An acceptor in a cubic valence band without spin–orbit coupling

The Luttinger parameters are γ₁ = 1, γ₂ = 0.2 and γ₃ = 0.35. With spin-1 matrices J, in effective atomic units, H = 0.9p² − 0.6Σ_a p_a²J_a² − 1.05Σ_(a<b) p_ap_b(J_aJ_b + J_bJ_a) − 1/r. Enclose E, the lowest level with F_z = L_z + J_z ≡ 1 mod 4 and even parity, in the 3D continuum.

Bounds, including intermediate ones, are rounded outwards (lower ones down, upper ones up), and each ε up to which W ≥ 0 is proved is rounded down; even an exact value may get a small safety margin. Gaps and percentages come from the printed numbers.

The bands' inverse masses are 0.6 and 1.8 along [001], and 0.3 and 2.4 along [111]. The kinetic energy is ½p·Gp for a 9×9 matrix G, whose symmetric choice has eigenvalues −0.45 (×3), 0.75 (×2), 1.65 (×3) and 3.9. The momenta commute, so 0.6iε_abc J_c can be added to G_ab for free, which makes them 0.15 (×5), 1.05 (×3) and 5.1.

The kinetic energy is at least 0.0745p², and the sector's lowest Coulomb level has n = 1, so E ≥ −1/(2·0.149·1²) ≥ −3.3558. From above, the trial function e^(−λr) with nℓ, m, spin = 1s, 0, 1 has ⟨H⟩ = 0.5λ² − λ, and λ = 1 gives E ≤ −0.5.

To prove E ≥ ε, show that H − ε has no negative eigenvalue. For a share t of the kinetic energy, write H − ε = [t(p² + λ²)/2 − 1/r] + W. The bracket is diagonal in the Sturmians, which are Coulomb functions with the common exponent λ and ⟨1/r⟩ = 1. Its entries are tλn − 1, with n = radial nodes + ℓ + 1, so only the first few are negative. W is a sum of squares ‖Xψ‖². Projecting each Xψ on a few Sturmians can only lower it, and leaves a finite matrix (Bazley–Fox).

Take t = 0.14, λ = 4.8 and ε = −1.6129, so that W = ½p·(G − 0.14)p + 0.0001. Drop the last term, which is positive. Let c₁ to c₇ be ψ's coefficients on (nℓ, m, spin) = (1s, 0, 1), (2s, 0, 1), (3s, 0, 1), (3d, 2, −1), (3d, 1, 0), (3d, 0, 1), (3d, −2, −1). The bracket is nonnegative on all others, and on these it gives
  −0.328c₁² + 0.344c₂² + 1.016c₃² + 1.016c₄² + 1.016c₅² + 1.016c₆² + 1.016c₇².
Projected on n ≤ 2, the term in p·(G − t)p adds
  1.548(c₁ − (√3/3)c₃ + (55/43)c₄ − (35√2/43)c₅ + (20√6/129)c₆ − (15/43)c₇)²
  + 1.451(c₄ − 0.3589c₅ + 0.5958c₆ + 0.4759c₇)²
  + 0.3059(c₅ + 1.528c₆ − 1.222c₇)²
  + 0.1311(c₆ − 0.5812c₇)²
  + 0.08610(c₇)².
The sum has the diagonal 1.22, 0.344, 1.53, 5.00, 3.56, 2.60, 2.12. Eliminating c₇ down to c₁ gives the pivots 2.12, 2.51, 3.45, 2.20, 1.15, 0.344, 0.024. With no negative pivots, E ≥ −1.6129.

Now every square is projected on n ≤ N + 1 and ℓ ≤ max ℓ + 1. The upper bound is Rayleigh–Ritz's on n ≤ N, with its own λ, and both are checked in interval arithmetic.
N | max ℓ | functions | λ | t | lower | upper | gap/binding | seconds, given λ
1 | 0 | 1 | 4.5 | 0.148 | −1.54 | −0.50 | 1.1 | 0.08
2 | 1 | 2 | 4.5 | 0.14 | −1.54 | −0.50 | 1.1 | 0.08
3 | 2 | 7 | 4 | 0.14 | −1.13 | −0.85 | 0.29 | 0.08
5 | 4 | 24 | 4 | 0.12 | −1.019 | −0.936 | 0.086 | 0.09
7 | 5 | 48 | 4 | 0.12 | −0.997 | −0.945 | 0.054 | 0.2
10 | 6 | 124 | 4 | 0.12 | −0.9790 | −0.9649 | 0.015 | 0.2
14 | 7 | 212 | 4 | 0.12 | −0.9753 | −0.9664 | 0.0092 | 0.3
20 | 8 | 500 | 6 | 0.053 | −0.9720 | −0.9697 | 0.0024 | 1
24 | 9 | 640 | 6 | 0.053 | −0.9718 | −0.9698 | 0.0021 | 2
The binding energy obeys 0.9698 ≤ −E ≤ 0.9718, and relative gaps use its lower end. The earlier lower bounds fall short of the best upper one by 246% (G's least eigenvalue) and 66% (the worked projection).

Keeping only the lowest angular momenta, at N = 14 and the same λ, with t searched afresh:
max ℓ | its weight in ψ at N = 24 (uncertified) | lower | upper
0 | 0.7833 | −1.48 | −0.49
2 | 0.1872 | −1.045 | −0.883
4 | 0.0249 | −0.986 | −0.949

At N = 14 and λ = 4, a small t leaves more Sturmians with tλn < 1, and a large t makes W ≥ 0 fail sooner:
t | 1/(tλ) | W ≥ 0 is proved up to ε = | lower
0.01 | 25.0 | −0.0800 | none found
0.03 | 8.33 | −0.2400 | −0.992
0.07 | 3.57 | −0.5600 | −0.9773
0.12 | 2.08 | −0.9600 | −0.9753
0.13 | 1.92 | −1.0400 | −1.0401

The best Ritz function's moments (uncertified), with the first trial's in brackets, are ⟨1/r⟩ ≈ 1.94 (1.00), ⟨r⟩ ≈ 0.852 (1.50), ⟨p²⟩ ≈ 5.81 (1.00), ⟨J_z⟩ ≈ 0.689 (1.00) and ⟨J_z²⟩ ≈ 0.905 (1.00).

Other levels, bounded the same way:
sector | level | lower | upper | level − E ≥ | ≤
F_z ≡ 0 mod 4, even | 1 | −0.9720 | −0.9697 | −0.0022 | 0.0021
F_z ≡ 1 mod 4, odd | 1 | −0.36374 | −0.36331 | 0.60606 | 0.60849
F_z ≡ 0 mod 4, odd | 1 | −0.3645 | −0.3618 | 0.6053 | 0.6100

Varying a factor on γ₂ and γ₃:
factor | binding at least | at most
0.3 | 0.52646 | 0.52657
0.6 | 0.61145 | 0.61161
0.9 | 0.82086 | 0.82141
1 | 0.9698 | 0.9718